The number of promoted electrons in SiF₂ from density matrices under an energy cap

SiF₂ lies in the yz plane, with z pointing from Si along the bisector of its two equal bonds. It has Si–F = 1.63 Å and ∠FSiF = 100°. Ĥ is the Coulomb Hamiltonian of 10 electrons (22 more are frozen) in 8 orbitals: 7a₁² 2b₁² 1a₂² 5b₂² 8a₁² of Hartree–Fock (RHF) in cc-pVDZ, and the 3 virtual combinations closest to the STO-3G space. Its rounded integrals define a finite-basis problem, not the continuum one. Energies are in mEh, with totals counted from E(RHF) = −487.895 Eh. The Fock levels are 7a₁ −686 (94% on F), 2b₁ −673 (90% on F), 1a₂ −644 (100% on F), 5b₂ −631 (100% on F), 8a₁ −412 (83% on Si), 3b₁ 132 (91% on Si), 6b₂ 365 (82% on Si) and 9a₁ 417 (76% on Si). Percentages are uncertified weights of orbitals on sets of like atoms and, below, of vectors in excitations i → a of the RHF determinant (only the largest are listed).

ψ is the lowest of 318 ¹A₁ states (in C₂v), and A is the number of promoted electrons, the total occupation of the orbitals that RHF leaves empty. Operators are projected on these states. Enclose ⟨A⟩ in ψ by semidefinite programs over the 319 elements of the one- and two-electron density matrices, given the electron number N, the spin S and an upper bound U on the energy. Bounds are rounded outwards. Widths are taken from the printed bounds; other table entries, intermediate steps and diagnostics use unrounded values.

The one-electron matrix of A has the rounded eigenvalues 0 (×5), 1 (×3). Filling the unrounded ones from either end with 5 pairs gives A₋ = 0 ≤ A ≤ A₊ = 6. Every state has ⟨O†O⟩ ≥ 0 for O ~ aa (D), a†a† (Q) and a†a (G), and ⟨O†O + OO†⟩ ≥ 0 for aaa (T1) and a†aa (T2). For O ~ a†a that keep its spin and spatial symmetry, the eigenstate ψ also obeys 5 Brillouin equations ⟨[Ĥ, O]⟩ = 0 (B) and, being the lowest, stability, ⟨[O†, [Ĥ, O]]⟩ ≥ 0 (St). So ⟨A⟩ lies between the extremes of A over all density matrices that pass these tests and have ⟨Ĥ⟩ ≤ U; no gap is needed. With U = −24.04, from full CI, verified dual solutions give these intervals, whose widths are in units of 0.0529, the distance from RHF's 0 to the uncertified true 0.0529:
conditions | largest block | seconds | energy ≥ | ⟨A⟩ | width
D and occupations ≤ 2 | 13 | 0.15 | −7899 | [A₋, 5.98] | 110
DQ | 13 | 0.19 | −84 | [0.00, 0.82] | 16
DQG | 18 | 0.39 | −26.5 | [0.027, 0.104] | 1.5
DQG + B | 18 | 0.30 | −26.5 | [0.027, 0.103] | 1.4
DQG + T1 + T2 | 132 | 8.3 | −24.117 | [0.047, 0.060] | 0.25
DQG + T1 + T2 + B | 132 | 7.8 | −24.117 | [0.047, 0.060] | 0.25

B removes under 3% of the DQG width. It cannot raise the energy bound, since the relaxed set is closed under orbital rotations. T1 and T2 take the distance from that bound to U from 2.46 to 0.077, for which a square-root law predicts a width of 0.077×√(0.077/2.46) ≈ 0.014; it is 0.013. Keeping occupations between 0 and 2, DQG + B gives [0.02, 0.13] without D, [0.01, 0.23] without Q and [0.00, 0.79] without G.

On states of this N and S, with the squares O†O sorted by O's spin, the DQG certificates read, with rounded multipliers, A − 0.027 ⪰ 0.00529(U − Ĥ) + squares, whose mean in ψ includes 40% from singlet G, 30% from singlet Q and 14% from triplet G; and 0.104 − A ⪰ 0.0108(U − Ĥ) + squares, whose mean in ψ includes 44% from singlet G, 26% from singlet Q and 12% from singlet D. DQG's extreme one-electron density matrices (uncertified) differ most in:
element | of A | at the minimum | in ψ | at the maximum
8a₁ | 0 | 1.983 | 1.961 | 1.926
3b₁ | 1 | 0.015 | 0.033 | 0.069
2b₁–3b₁ | 0 | 0.027 | 0.041 | 0.063
8a₁–9a₁ | 0 | 0.019 | 0.035 | 0.053
The minimum has |⟨[Ĥ, O]⟩| = 10 for the rotation of 2b₁ into 3b₁, and a violated doublet T2 condition, led by a†(9a₁) a(6b₂) a(8a₁). The maximum has |⟨[Ĥ, O]⟩| = 12 for the rotation of 2b₁ into 3b₁, and a violated doublet T2 condition, led by a†(9a₁) a(6b₂) a(8a₁).

Looser caps give these intervals, beside the extremes over genuine states under the same cap:
cap U | all ¹A₁ states (uncertified) | DQG | DQG + B | DQG + B + St
none | – | [A₋, A₊] | [A₋, A₊] | [A₋, 4.87]
0 (RHF) | [0.00, 0.23] | [A₋, 0.27] | [A₋, 0.26] | [A₋, 0.26]
−23.3 (CISD) | [0.035, 0.075] | [0.024, 0.111] | [0.024, 0.111] | [0.024, 0.111]
−24.04 (full CI) | [0.0509, 0.0551] | [0.027, 0.104] | [0.027, 0.103] | [0.027, 0.103]

With no cap, B and St leave 81% of DQG's interval, and B alone 100%. Every other configuration has A ≥ 1, so the RHF determinant has a weight of at least 0.940 in ψ.